Three proposed lower bounds for 5 spin-polarized electrons in a 2D trap

In the 2D continuum and in oscillator units, 5 spin-polarized electrons have H = Σ (pᵢ² + rᵢ²)/2 + Σ 3/(4rᵢⱼ), with ten pairs. E is the lowest energy.
Test these claims.
(a) The oscillator shells give at least 11, and by convexity the classical potential energy is at least 11.25/3.75^(1/3), so E ≥ 11 + 11.25/3.75^(1/3).
(b) Use 1/r ≥ 3/(2·2.5) − r²/(2·2.5³). Each electron's 4 partners reduce its spring constant by 3/2.5³, and the terms rᵢ·rⱼ average to zero, so E ≥ 11·√(1 − 3/2.5³) + 11.25/2.5.
(c) The ground state without repulsion, at 11, has a mean rᵢⱼ² of 5. By Jensen's inequality E ≥ 11 + 7.5/√5.

Final and intermediate bounds are rounded outwards (lower ones down, upper ones up) unless marked otherwise, with their coefficients rounded in the safe direction. The gap comes from the printed bounds.

1. A determinant. Fill the unit oscillator's orbitals, labelled by right and left circular quanta: (0,0) (1,0) (0,1) (2,0) (0,2) for all spins parallel. The pair distribution follows from the form factors ⟨a|e^(ik·r)|b⟩, quoted without e^(−x/2), where x = k²/2. Each mode contributes the Laguerre polynomial Lₙ(y) on the diagonal, and the squared modulus (m!/n!)y^(n−m)[Lₘ^(n−m)(y)]² between m < n quanta, with y = x/2. The squared form factors between different orbitals are x/2 for (0,0)(1,0), (0,0)(0,1); x²/8 for (0,0)(2,0), (0,0)(0,2); x²/4 for (1,0)(0,1); x − x²/2 + x³/16 for (1,0)(2,0), (0,1)(0,2); x³/16 for (1,0)(0,2), (0,1)(2,0); x⁴/64 for (2,0)(0,2).
The diagonal form factors sum to 5 − 3x + x²/4, whose square is 25 − 30x + 23x²/2 − 3x³/2 + x⁴/16.
Exchange removes the sum of all squared moduli, 5 + 2x² + x⁴/16.
Halving the rest, Σ⟨e^(ik·rᵢⱼ)⟩ = (10 − 15x + 19x²/4 − 3x³/4)e^(−x). By Fourier transformation, xʲe^(−x) adds to ⟨rˢ⟩ the Gaussian's value times (−s/2)(1 − s/2)…(j − 1 − s/2).
In Σ⟨1/rᵢⱼ⟩ the powers of x count as 1, 1/2, 3/4, 15/8 times √(π/2), which gives (10 − 15/2 + 57/16 − 45/32)·√(π/2) ≤ 5.8358.
No particle can lose a quantum, so the centre of mass is in its ground state, and the relative motion has the oscillator energy 6 + 4 = 10, half of it kinetic.

2. The upper bound. Stretching only the relative coordinates by t gives ⟨H⟩ ≤ 1 + 5/t² + 5t² + 4.3769/t. At t = 1.1, E ≤ 15.162.

3. A bound that holds. 1/r is convex in r², so 1/r ≥ 3/(2d) − r²/(2d³) for any d > 0, which leaves a solvable oscillator. The sum of rᵢⱼ² is the particle number times the sum of squared distances from the centre of mass, so only the relative modes soften, to a frequency Ω. Here Ω² = 1 − 3.75/d³ and the constant is 11.25/d. Filling shells, the relative modes give at least 10Ω. At and near the optimized d:
d = 2.2: Ω = √(1 − 3.75/2.2³) ≥ 0.8048 and E ≥ 1 + 10·0.8048 + 11.25/2.2 ≥ 14.161
d = 2.4: Ω = √(1 − 3.75/2.4³) ≥ 0.8536 and E ≥ 1 + 10·0.8536 + 11.25/2.4 ≥ 14.223
d = 3: Ω = √(1 − 3.75/3³) ≥ 0.9279 and E ≥ 1 + 10·0.9279 + 11.25/3 = 14.029

4. The claims.
(a) comes to 18.241 (rounded down), and is false: the trial state lies at least 3.079 below it. Both numbers use the whole trap.
(b) comes to about 14.388, which the bounds here don't decide. The argument fails. Σ rᵢ·rⱼ over pairs can be as low as −Σ rᵢ²/2, which replaces 4 by 5 for the relative modes.
(c) comes to about 14.354, which the bounds here don't decide. The argument fails. Jensen's inequality needs the mean rᵢⱼ² of the interacting state, which is free to expand.

Result: 14.223 ≤ E ≤ 15.162. The gap is 22.6% of the trial energy's rise above the free level, 15.162 − 11 = 4.162.